Choosing moments to bound the energy of a 12-site piece of the square lattice in the Hubbard model

The sites, with one orbital each, lie on a square grid:

 1   2   3   4
 5   6   7   8
 9  10
11  12

The 16 nearest-neighbour bonds are 1–2–3–4, 5–6–7–8, 9–10, 11–12, 1–5, 2–6, 3–7, 4–8, 5–9, 6–10, 9–11 and 10–12. The Hamiltonian is H = −Σ tᵢⱼhᵢⱼ + U Σ nᵢ↑nᵢ↓, where hᵢⱼ = Σσ (c†ᵢσ cⱼσ + h.c.) hops along a bond. The hopping tᵢⱼ is −0.3 on the diagonals 1–6, 2–5, 2–7, 3–6, 3–8, 4–7, 5–10, 6–9, 7–10, 9–12 and 10–11, and 1 on the other bonds, with U = 2.

E₀ is the lowest energy of this finite lattice model with six electrons. Which of 10 families of constraints raise a lower bound on it most cheaply?

Bounds are rounded outwards (lower ones down, upper ones up), and in the table of candidates, shares between 1.5% and 2% are rounded down. Unless stated otherwise, gaps and percentages come from the printed numbers.

The one-electron levels are −2.254, −1.876, −1.339, −1.121, −1.060, −0.427, −0.238, 0.363, 0.412, 1.651, 2.400 and 3.490, so six free electrons close a shell below a gap of 0.218, at a total of −10.94. With the interaction, the best determinant found, which breaks spin symmetry with |n↑ − n↓| up to 0.29, gives E₀ ≤ −9.4579, and a Lanczos vector of spin 0 over 48,400 determinants gives E₀ ≤ −9.8870. Their difference, 0.4291, serves as the correlation energy.

A ground state makes the matrix ⟨A†B⟩ positive semidefinite for A, B in any list of operators, and has ⟨A†(Σnᵢ − 6)⟩ = 0, so the least ⟨H⟩ under these conditions is a lower bound. The first list has 1, cᵢσ, nᵢ, nᵢ↑nᵢ↓, cᵢ↑cᵢ↓, the spins Sᵢ and their adjoints. Averaging over spin rotations and the symmetry (2↔5, 3↔9, 4↔11, 7↔10, 8↔12) leaves 261 unknown moments, and the bound is −10.9398, which up to rounding is no better than dropping the interaction.

At site 1 the equations of motion are
  [c₁↑, H] = −c₂↑ − c₅↑ + 0.3c₆↑ + 2n₁↓c₁↑,
  [n₁↓c₁↑, H] = 2n₁↓c₁↑ − (n₁↓c₂↑ − S⁻₁c₂↓ + c†₂↓c₁↑c₁↓) − (n₁↓c₅↑ − S⁻₁c₅↓ + c†₅↓c₁↑c₁↓) + 0.3(n₁↓c₆↑ − S⁻₁c₆↓ + c†₆↓c₁↑c₁↓).
They suggest some of these 10 candidates, each taken together with adjoints, spin-rotated images and i ↔ j:
- Hubbard operators: nᵢ↓cᵢ↑ on the 12 sites
- bond hops: c†ᵢσ cⱼσ′ on the 16 nearest-neighbour bonds
- spin-dressed electrons: Sᶻᵢcⱼ↑ + S⁻ᵢcⱼ↓ on the 16 nearest-neighbour bonds
- charge-dressed electrons: nᵢcⱼ↑ on the 16 nearest-neighbour bonds
- pair-dressed holes: c†ⱼ↓cᵢ↑cᵢ↓ on the 16 nearest-neighbour bonds
- spin-3/2 operators: S⁺ᵢcⱼ↓ on the 16 nearest-neighbour bonds
- spin twists: Sᵢ×Sⱼ on the 16 nearest-neighbour bonds
- distant charge dressings: nᵢcₖ↑ on the 19 pairs i, k two bonds apart
- two-site density matrices: ρ ⪰ 0 on the 16 nearest-neighbour bonds
- three-site density matrices: ρ ⪰ 0 on the 29 connected triples

Each round tries every candidate left. The table gives the share of the remaining gap that it closes, and in brackets the moments that it adds. Of those that close at least 2% and a third of the round's largest share, the best per added moment is kept. A row ends when its family is kept, and too large means over 3500 moments. Nothing tried in round 5 reaches 2%, so we stop there. Figures for sets whose bounds aren't printed use unrounded values.

candidate | round 1 | round 2 | round 3 | round 4 | round 5
Hubbard operators | 53% (103)
bond hops | 23% (491) | 1% (475) | 1% (430) | 0.1% (385) | 0.2% (340)
spin-dressed electrons | 0% (419) | 51% (555)
charge-dressed electrons | 0% (415) | 26% (551) | 17% (919)
pair-dressed holes | 33% (398) | 7% (542) | 3% (908) | 9% (1276) | too large
spin-3/2 operators | 0% (309) | 0% (293) | 1.8% (177) | <0.1% (177) | <0.1% (177)
spin twists | 0% (64) | 0% (64) | 0% (64) | 0% (64) | 0% (48)
distant charge dressings | 0% (529) | 12% (658) | 10% (1159) | 14% (1418) | too large
two-site density matrices | 0.5% (24) | 6% (0) | 3% (0) | 0.2% (0) | 0% (0)
three-site density matrices | 29% (1065) | 23% (1010) | 14% (846) | 8% (669)

round | added | moments | largest block | seconds for the kept set | E₀ ≥ | gap/correlation energy
1 | Hubbard operators | 364 | 14 | 0.1 | −10.3868 | 116%
2 | spin-dressed electrons | 919 | 30 | 0.6 | −10.1303 | 57%
3 | charge-dressed electrons | 1838 | 46 | 4.3 | −10.0888 | 47%
4 | three-site density matrices | 2507 | 46 | 15 | −10.0736 | 43%

The spin-dressed electrons work together with the Hubbard operators: they raise the bound by under 0.001 in round 1, but by 0.2565 in round 2. Once the Hubbard operators are in, the gain from pair-dressed holes falls from 0.346 to 0.033. Leaving one family out of the final set multiplies its gap by 2.5 (Hubbard operators), 1.59 (spin-dressed electrons), 1.12 (charge-dressed electrons) and 1.08 (three-site density matrices).

Here are some uncertified moments of the optima found, beside the symmetry-averaged trial state's. Spin correlations are left out where the energy needn't fix them yet.

moment | round 1 | round 2 | round 4 | trial state
⟨n₁⟩ | 0.493 | 0.490 | 0.499 | 0.513
⟨n₂⟩ | 0.505 | 0.533 | 0.532 | 0.533
⟨n₃⟩ | 0.529 | 0.519 | 0.519 | 0.499
⟨n₄⟩ | 0.454 | 0.442 | 0.439 | 0.459
⟨n₆⟩ | 0.635 | 0.563 | 0.564 | 0.498
⟨n₇⟩ | 0.514 | 0.512 | 0.513 | 0.510
⟨n₈⟩ | 0.434 | 0.467 | 0.466 | 0.493
⟨n₁↑n₁↓⟩ | 0.004 | 0.013 | 0.015 | 0.030
⟨n₂↑n₂↓⟩ | 0.011 | 0.022 | 0.023 | 0.034
⟨n₃↑n₃↓⟩ | 0.017 | 0.026 | 0.028 | 0.032
⟨n₄↑n₄↓⟩ | 0.006 | 0.012 | 0.014 | 0.021
⟨n₆↑n₆↓⟩ | 0.021 | 0.027 | 0.027 | 0.034
⟨n₇↑n₇↓⟩ | 0.013 | 0.024 | 0.025 | 0.031
⟨n₈↑n₈↓⟩ | 0.005 | 0.013 | 0.016 | 0.027
⟨h₁₂⟩ | 0.824 | 0.821 | 0.828 | 0.887
⟨h₂₃⟩ | 0.674 | 0.675 | 0.664 | 0.558
⟨h₂₆⟩ | 0.676 | 0.725 | 0.726 | 0.814
⟨h₃₄⟩ | 0.874 | 0.814 | 0.809 | 0.802
⟨h₃₇⟩ | 0.742 | 0.804 | 0.810 | 0.916
⟨h₄₈⟩ | 0.778 | 0.815 | 0.808 | 0.897
⟨h₆₇⟩ | 0.683 | 0.595 | 0.594 | 0.477
⟨S₁·S₂⟩ | – | −0.057 | −0.057 | −0.086
⟨S₂·S₃⟩ | – | −0.049 | −0.045 | −0.032
⟨S₂·S₆⟩ | – | −0.079 | −0.073 | −0.075
⟨S₃·S₄⟩ | – | −0.056 | −0.054 | −0.060
⟨S₃·S₇⟩ | – | −0.094 | −0.096 | −0.104
⟨S₄·S₈⟩ | – | −0.060 | −0.059 | −0.088

With the multipliers checked in interval arithmetic, the families kept give −10.0736 ≤ E₀ ≤ −9.8870. For other values of U, here is the bracket with the first list and Hubbard operators, and the share of it that one more family closes.

U | −8 | −2 | 1 | 4 | 8 | 16
E₀ ≤ | −27.177 | −13.264 | −10.312 | −9.374 | −8.918 | −8.609
E₀ ≥ | −28.154 | −13.955 | −10.555 | −10.211 | −10.068 | −9.973
bond hops | 0% | 0% | 0% | 2% | 3% | 3%
spin-dressed electrons | 22% | 29% | 55% | 49% | 48% | 46%
charge-dressed electrons | 55% | 38% | 32% | 23% | 21% | 20%
pair-dressed holes | 15% | 9% | 12% | 4% | 2% | 1%
spin-3/2 operators | 0% | 0% | 0% | 0% | 0% | 0%
spin twists | 0% | 0% | 0% | 0% | 0% | 0%
distant charge dressings | 10% | 11% | 18% | 8% | 5% | 3%
two-site density matrices | 6% | 10% | 8% | 4% | 3% | 2%
three-site density matrices | 30% | 17% | 23% | 21% | 18% | 15%